Consistent marginals for a spin-½ chain with XX, XZ and ZX terms

Each site n ∈ ℤ has a spin ½, with Pauli matrices Xₙ, Yₙ, Zₙ, and

H = Σₙ [−XₙXₙ₊₁ + 2 (XₙZₙ₊₁ + ZₙXₙ₊₁)].

Bound the ground-state energy per site, e, by requiring a cluster's density matrix to look translation invariant.

Gaps and percentages come from the printed, rounded numbers, unless stated otherwise.

On sites 1…5, sharing each term equally among its copies gives

K = −(1/4) (X₁X₂ + X₂X₃ + X₃X₄ + X₄X₅) + (1/2) (X₁Z₂ + X₂Z₃ + X₃Z₄ + X₄Z₅ + Z₁X₂ + Z₂X₃ + Z₃X₄ + Z₄X₅),

whose translates add up to H. The lowest of the 32 levels of K is −2.92081. The lowest is a root of λ⁴ − 9λ² + 4. So e ≥ −2.9209 (bounds are verified and rounded outwards). Averaged over translations, the true state has the same reduced density matrix (marginal) on sites 1…4 and on 2…5, and minimizing ⟨K⟩ under that condition raises the bound to −2.8651. To see what matters, each row below requires one more operator to have the same mean on all its copies in the cluster. Each was picked for its gain and simplicity, from up to 13 tried at that step. Any last rows that gained almost nothing are left out.

operator | copies' means in the previous optimal density matrix | e ≥ | part of the full gain so far | lost if only this row is dropped (from unrounded values)
YₙYₙ₊₁ | 0.52, 0.28, 0.28, 0.52 | −2.8826 | 69% | 71%
YₙYₙ₊₂ | 0.0001, 0.034, 0.0001 | −2.8810 | 72% | 8%
XₙXₙ₊₁ | 0.405, 0.372, 0.372, 0.405 | −2.8801 | 73% | 20%
ZₙZₙ₊₁ | 0.106, 0.050, 0.050, 0.106 | −2.8694 | 92% | 19%

The multipliers of these conditions add terms that cancel between translates. Rounded, they give the certificate

K′ = −0.1 X₁X₂ − 0.4 X₂X₃ − 0.4 X₃X₄ − 0.1 X₄X₅ + 0.5 X₁Z₂ + 0.5 X₂Z₃ + 0.5 X₃Z₄ + 0.5 X₄Z₅ + 0.5 Z₁X₂ + 0.5 Z₂X₃ + 0.5 Z₃X₄ + 0.5 Z₄X₅ + 0.3 Y₁Y₂ − 0.3 Y₂Y₃ − 0.3 Y₃Y₄ + 0.3 Y₄Y₅ − 0.1 Y₁Y₃ + 0.2 Y₂Y₄ − 0.1 Y₃Y₅ + 0.2 Z₁Z₂ − 0.2 Z₂Z₃ − 0.2 Z₃Z₄ + 0.2 Z₄Z₅.

The lowest of the 32 levels of K′ is −2.87293. So e ≥ −2.8730. The last row's −2.8694 uses the multipliers before rounding, and the full −2.8651 uses all the conditions, in separate certificates.

Matrix-product states of bond dimension χ give e ≤ −2.799 (χ = 2) and −2.805 (χ = 4 to 32). The best product state found has −2.562, so the correlation energy is about 0.243. The table's three lower bounds impose no condition, equal means for the terms of H, and equal marginals. The gap from the third to −2.805 is given relative to the correlation energy.

cluster | states | no condition | terms of H | marginals | gap | time
1, 2 | 4 | −4.124 | −4.124 | −4.124 | 543% | 0.01 s
1, 2, 3 | 8 | −3 | −3 | −3 | 80% | 0.01 s
1…4 | 16 | −3.132 | −3.00001 | −3.00001 | 80% | 0.02 s
1…5 | 32 | −2.9209 | −2.869 | −2.8651 | 25% | 0.03 s
1…6 | 64 | −2.965 | −2.8651 | −2.8651 | 25% | 0.1 s
1…7 | 128 | −2.886 | −2.833 | −2.829 | 9.9% | 2 s

Hence −2.829 ≤ e ≤ −2.805. The lower bound comes from the marginals on sites 1…7, by a separate certificate that is not printed. On sites 1…7, operators outside H close 14% of the gap left at −2.833.

uncertified mean (a selection) | optimum on 5 spins | on 7 | trial state
XₙXₙ₊₁ | 0.379 | 0.404 | 0.437
XₙZₙ₊₁ | −0.622 | −0.606 | −0.592
ZₙXₙ₊₁ | −0.622 | −0.606 | −0.592
YₙYₙ₊₁ | 0.360 | 0.327 | 0.289
ZₙZₙ₊₁ | 0.068 | 0.101 | 0.141

The optimum has entropy 1.00 bits on sites 1…5 but 1.23 on 1…4, a drop that no translation-invariant state can have. On 1…7 the drop is 0.23 bits.

With coefficient g on O = ZₙXₙ₊₁, equal marginals within sites 1…6 and freshly optimized trial states with χ ≤ 16 give:

g | e ≥ | e ≤ | product state | gap | ⟨O⟩ at the optimum | in the trial state
0.5 | −1.965 | −1.944 | −1.846 | 21% | −0.570 | −0.548
1 | −2.256 | −2.224 | −2.081 | 22% | −0.594 | −0.568
2 | −2.8651 | −2.805 | −2.562 | 25% | −0.622 | −0.592
3 | −3.495 | −3.404 | −3.050 | 26% | −0.636 | −0.605
4 | −4.136 | −4.014 | −3.541 | 26% | −0.645 | −0.613